Bounds on the hydrogen-migration energies of HAlN⁻

HAlN⁻ lies in the yz plane, with z pointing from Al to N and H on the +y side. The geometries, and the symmetries whose lowest states are wanted, are (each labelled in its own group):
∠HAlN | Al–H | Al–N | state | configuration
50° | 1.69 Å | 1.71 Å | ¹A′ in Cs | 6a′² 7a′² 8a′² 2a″² 9a′²
70° | 1.66 Å | 1.73 Å | ¹A′ in Cs | 6a′² 7a′² 8a′² 2a″² 9a′²
90° | 1.65 Å | 1.74 Å | ¹A′ in Cs | 6a′² 7a′² 8a′² 2a″² 9a′²
180° | 1.62 Å | 1.69 Å | ¹A₁ in C₂v | 5σ² 6σ² 7σ² 2π⁴

At each geometry Ĥ is the Coulomb Hamiltonian of 10 electrons (12 more are frozen) in 9 orbitals: the highest occupied orbitals of restricted Hartree–Fock in aug-cc-pVDZ, and the virtual combinations that complete the STO-3G space by largest overlap. Its rounded integrals define a finite-basis problem, not the continuum one. Bound the energy differences, in mEh, from k Lanczos steps on each Hartree–Fock (HF) determinant. Bounds are rounded outwards. Widths are taken from the printed bounds; other table entries, intermediate steps and diagnostics use unrounded values.

As exceptions, Ritz differences, bounds on differences and percentages based on them come from bounds that are already rounded. The percentage after “at least” is rounded down.

Count each spectrum from its own HF energy (−296.814 Eh at 180°), so that the first Lanczos element is a₁ = 0. Later diagonal elements are a_k, and off-diagonal ones b_k. β is the second level rounded down, proved by an untimed Cholesky factorization of the whole matrix with its lowest state lifted. Percentages are the largest uncertified weights of excitations.
∠HAlN | HF energy | states | second level | β | largest part of b₁² | b₁ | a₂ | b₂
50° | −42.63354 | 2744 | 55% 9a′ → 10a′ | 142 | 5.8% 8a′ 2a″ → 3a″ 10a′ | 322.82 | 1494.48 | 706.86
70° | −4.60357 | 2744 | 43% 9a′ → 10a′ | 42 | 13% 6a′² → 10a′² | 285.18 | 1382.67 | 693.67
90° | 1.43374 | 2744 | 39% 8a′ → 10a′ | 30 | 13% 6a′² → 10a′² | 277.68 | 1366.11 | 681.52
180° | 0 | 1436 | 91% 2π → 3π | 157 | 28% 2π² → 3π² | 368.38 | 1479.05 | 795.34

The lowest Ritz value U is an upper bound, and Temple's U − σ²/(β − U) a lower one. Lehmann's, the best from the same moments, is the lowest level after adding the diagonal element that makes β an eigenvalue. Take k = 2. At 50°, U = 1494.48/2 − √(1494.48²/4 + 322.82²) ≈ −66.75, with the residual σ = 706.86×66.75/√(322.82² + 66.75²) = 143.13, so Temple gives −66.75 − 143.13²/208.75 ≈ −164.9. Lehmann's extra element is 142 + 706.86²/(1494.48 − 142 + 322.82²/142) = 381.5, which gives −148.8. At 90°, U = 1366.11/2 − √(1366.11²/4 + 277.68²) ≈ −54.29, with the residual σ = 681.52×54.29/√(277.68² + 54.29²) = 130.77, so Temple gives −54.29 − 130.77²/84.29 ≈ −257.2. Lehmann's extra element is 30 + 681.52²/(1366.11 − 30 + 277.68²/30) = 148.9, which gives −224.0.

To enclose the difference between 90° and 50° (uncertified, 45.89), start from that of the HF energies, add a bound on the first one's correlation energy, and subtract the opposite bound on the second's. The correlation energies shown use Lehmann's bound:
k | ms | correlation, 50° | correlation, 90° | Ritz difference (no bound) | Temple | Lehmann | width/difference
1 | 10 | [−733.9, 0] | [−2570.3, 0] | 44.1 | [−2526.3, 778.0] | [−2526.3, 778.0] | 72
2 | 19 | [−148.8, −66.7] | [−224.0, −54.2] | 56.6 | [−146.5, 154.8] | [−113.3, 138.7] | 5.5
3 | 30 | [−97.5, −76.2] | [−115.8, −63.6] | 56.67 | [−23.8, 87.2] | [4.4, 78.0] | 1.6
4 | 39 | [−87.0, −79.0] | [−95.5, −68.1] | 54.97 | [−11.3, 68.9] | [27.5, 63.0] | 0.77
6 | 58 | [−82.9, −80.8] | [−85.5, −75.1] | 49.77 | [5.8, 55.5] | [39.3, 51.9] | 0.27
8 | 76 | [−82.18, −81.57] | [−82.8, −78.3] | 47.34 | [23.63, 49.57] | [42.83, 47.95] | 0.11
10 | 94 | [−81.98, −81.82] | [−81.1, −79.4] | 46.49 | [41.38, 46.93] | [44.78, 46.65] | 0.041
12 | 110 | [−81.904, −81.874] | [−80.39, −79.78] | 46.16 | [43.921, 46.225] | [45.551, 46.192] | 0.014
16 | 150 | [−81.886, −81.883] | [−80.103, −80.013] | 45.94 | [45.538, 45.944] | [45.847, 45.941] | 0.0020

Against the uncertified −81.88 and −80.07, the printed upper bounds at k = 4 are off by 2.88 and 11.97, which cancel to 9.09 in their difference. In the enclosure they add, along with Lehmann's 5.12 and 15.43, to 35.4 before its own rounding. The first row to prove that 90° lies above 50° is k = 3. Correlation within this space raises the difference by at least 4.0%.

∠HAlN | largest weights (uncertified) | correlation, k = 16 | above 50° | kJ/mol | CCSD(T), kJ/mol
50° | 92% RHF | [−81.886, −81.883] | 0 | 0 | 0
70° | 87% RHF and 2.2% 9a′ → 10a′ | [−78.216, −78.169] | [41.696, 41.747] | [109.47, 109.61] | 101.2
90° | 82% RHF and 4.8% 9a′ → 10a′ | [−80.103, −80.013] | [45.847, 45.941] | [120.37, 120.62] | 87.9
180° | 90% RHF and 3.4% 2π² → 3π² | [−107.367, −107.366] | [17.149, 17.154] | [45.02, 45.04] | 36.2

No other symmetry of the same spin in this space falls below these bounds. So in this model any path from 50° through the 90° geometry climbs at least 120.37 kJ/mol; other paths are not bounded. The last column, uncertified, correlates the valence electrons in all of aug-cc-pVDZ. It puts 90° 27% below the middle of its interval, an effect of the small space that the bounds do not cover.